Casimir bounds for Ni₆Cr₂ as a butterfly with four outer sites

Sites 1, 2, 5, 6, 7, 8 are Ni²⁺ (s = 1); sites 3, 4 are Cr³⁺ (s = 3/2). H = Σ J Sᵢ·Sⱼ over 13 bonds (model values, cm⁻¹):
J = 16 on 1–3, 1–4, 2–3, 2–4
J = 8 on 1–2, 3–5, 3–7, 4–6, 4–8
J = −4 on 1–5, 1–6, 2–7, 2–8
Bound E₀, the lowest of its 11,664 energies, by splitting H into solvable pieces.

Bounds are rounded outwards (lower ones down, upper ones up). Gaps, the slack and its shares come from the printed numbers.

If H is a sum of pieces, E₀ is at least the sum of their lowest eigenvalues. S(A) sums the spins on the sites A, so S(A)² = Σ s(s+1) + 2Σ Sᵢ·Sⱼ. Two such spins of sizes a and b, coupled to c (written a ⊗ b → c), have S(A)·S(B) = [c(c+1) − a(a+1) − b(b+1)]/2. Images are under the 4 symmetries generated by (3 4)(5 6)(7 8) and (1 2)(5 7)(6 8).

Minimizing each bond, E₀ ≥ −8×1×(1 + 1) − 4×16×1×(3/2 + 1) − 4×4×1×1 − 4×8×1×(3/2 + 1) = −272. That would need S₃·S(1,2,5,7) = −4×2.5 = −10, below its minimum −7.5.

A star is a site with some of its neighbours. A linear program shares the couplings among stars:
  8 S₃·S(1,2,5,7) ≥ −8×(3/2)×(4 + 1) = −60; likewise S₄·S(1,2,6,8)
  4 S₁·S(2,3,4) ≥ −4×1×(4 + 1) = −20; likewise S₂·S(1,3,4)
  4 S₁·S(3,4) ≥ −4×1×(3 + 1) = −16; likewise S₂·S(3,4)
  −4 S₁·S₅ ≥ −4×1×1 = −4; likewise S₁·S₆, S₂·S₇ and S₂·S₈
Pairs in several pieces get their full J: 2×4 = 8 on 1–2; 8 + 2×4 = 16 on 1–3 (and pairs equivalent by symmetry). So E₀ ≥ −2×60 − 2×20 − 2×16 − 4×4 = −208. No weights do better: ⟨Sᵢ·Sⱼ⟩ = −1 on 1–2; −2 on 1–3, 1–4, 2–3, 2–4; 1 on 1–5, 1–6, 2–7, 2–8; −1.75 on 3–5, 3–7, 4–6, 4–8 obeys all such inequalities at this energy. But it makes S(1,2,3)² = 7.75 + 2×(−1 − 2×2) = −2.25, below its minimum 0.75.

Adding triangles:
  8 S₃·S(1,2,5,7) ≥ −8×(3/2)×(4 + 1) = −60; likewise S₄·S(1,2,6,8)
  4 S₁·S(3,4) ≥ −4×1×(3 + 1) = −16; likewise S₂·S(3,4)
  2 S(1,2,3)² ≥ 2×(1/2)×(3/2) = 1.5; likewise S(1,2,4)²
  −4 S₁·S₅ ≥ −4×1×1 = −4; likewise S₁·S₆, S₂·S₇ and S₂·S₈
Pairs in several pieces get their full J: 2×4 = 8 on 1–2; 8 + 2×4 = 16 on 1–3 (and pairs equivalent by symmetry). Subtract the squares' s(s+1) terms, 4×3.75 + 8×2 = 31. So E₀ ≥ −2×60 − 2×16 + 2×1.5 − 4×4 − 31 = −196. Bicliques such as S(1,2)·S(3,4) gain nothing.

S(A)², S(B)² and S(A)·S(B) commute, so mixed pieces are solvable too, bonded or not:
  8 S₃·S(1,2,5,7) ≥ −8×(3/2)×(4 + 1) = −60; likewise S₄·S(1,2,6,8)
  8 S(1,2)·S(3,4) + 4 S(1,2)² is least at 2 ⊗ 3 → 1: 8×(−8) + 4×6 = −40
  −4 S₁·S₅ ≥ −4×1×1 = −4; likewise S₁·S₆, S₂·S₇ and S₂·S₈
Pairs in several pieces get their full J: 2×8 = 16 on 1–3 (and pairs equivalent by symmetry). Subtract the squares' s(s+1) terms, 8×2 = 16. So E₀ ≥ −2×60 − 40 − 4×4 − 16 = −192.

Any state's mean energy bounds E₀ from above. A collinear state with 3, 4 down frustrates 1–2 and gives −4×24 − 4×12 − 4×4 + 8 = −152. In a coupled state Sᵢ acts as gᵢS(A) (projection theorem), with g = 1 at first. Joining A to B adds the energy K times the product S(A)·S(B), where K = Σ J gᵢgⱼ over the bonds between them:
  Align S(1,2,5,7) to 4: g = 1/4, inner bonds 8×1 − 2×4×1 = 0.
  Align S(6,8) to 2: g = 1/2.
  S(1,2,5,7) with S₃, 4 ⊗ 3/2 → 5/2: product (8.75 − 20 − 3.75)/2 = −7.5, K = 2×16×(1/4) + 2×8×(1/4) = 12, energy −90; g scales by (20 − 7.5)/8.75 = 10/7 and −3/7.
  S(1,2,3,5,7) with S(6,8), 5/2 ⊗ 2 → 9/2: product (24.75 − 8.75 − 6)/2 = 5, K = −2×4×(5/14)×(1/2) = −10/7, energy −50/7; g scales by (8.75 + 5)/24.75 = 5/9 and 4/9.
  S(1,2,3,5,6,7,8) with S₄, 9/2 ⊗ 3/2 → 3: product (12 − 24.75 − 3.75)/2 = −8.25, K = 2×16×(25/126) + 2×8×(2/9) = 208/21, energy −572/7.
So E₀ ≤ −90 − 50/7 − 572/7 = −1252/7, with S = 3.

method | certified E₀ | relative gap to −184.15
13 bonds | ≥ −272.00 | 48%
+ 78 stars | ≥ −208.00 | 13%
+ 6 triangles | ≥ −196.00 | 6.4%
+ 5 bicliques | ≥ −196.00 | 6.4%
7 pieces as above | ≥ −192.00 | 4.3%
SDP, ⟨O†O⟩ ≥ 0 for O linear in the spins (10 moments, <0.1 s) | ≥ −278.91 | 51%
SDP, O quadratic (128 moments, <0.1 s) | ≥ −184.72 | 0.31%
collinear | ≤ −152.00 | 17%
coupled | ≤ −178.85 | 2.9%
diagonalization (blocks ≤ 405, <0.1 s) | −184.16 to −184.15 | 0

Uncertified ⟨Sᵢ·Sⱼ⟩, averaged over images, in the ground state (coupled state in brackets): 1.00 (1.00) on 1–2, −1.88 (−1.76) on 1–3, 0.93 (0.95) on 1–5, −1.78 (−1.85) on 3–5. The last split's slack, −184.15 + 192 = 7.85, divides among its pieces by how far their means in that state (from unrounded correlations) exceed their minima:
piece | mean | minimum | share with images
8 S(1,2)·S(3,4) + 4 S(1,2)² | −36.12 | −40 | 49%
8 S₃·S(1,2,5,7) | −58.54 | −60 | 37%
−4 S₁·S₅ | −3.74 | −4 | 13%
Rounding makes the shares total 99%.

Diagonalization finds S = 3 for the ground state. It puts other total spins, led by 2, above −172.58, so at least 11.57 cm⁻¹ higher.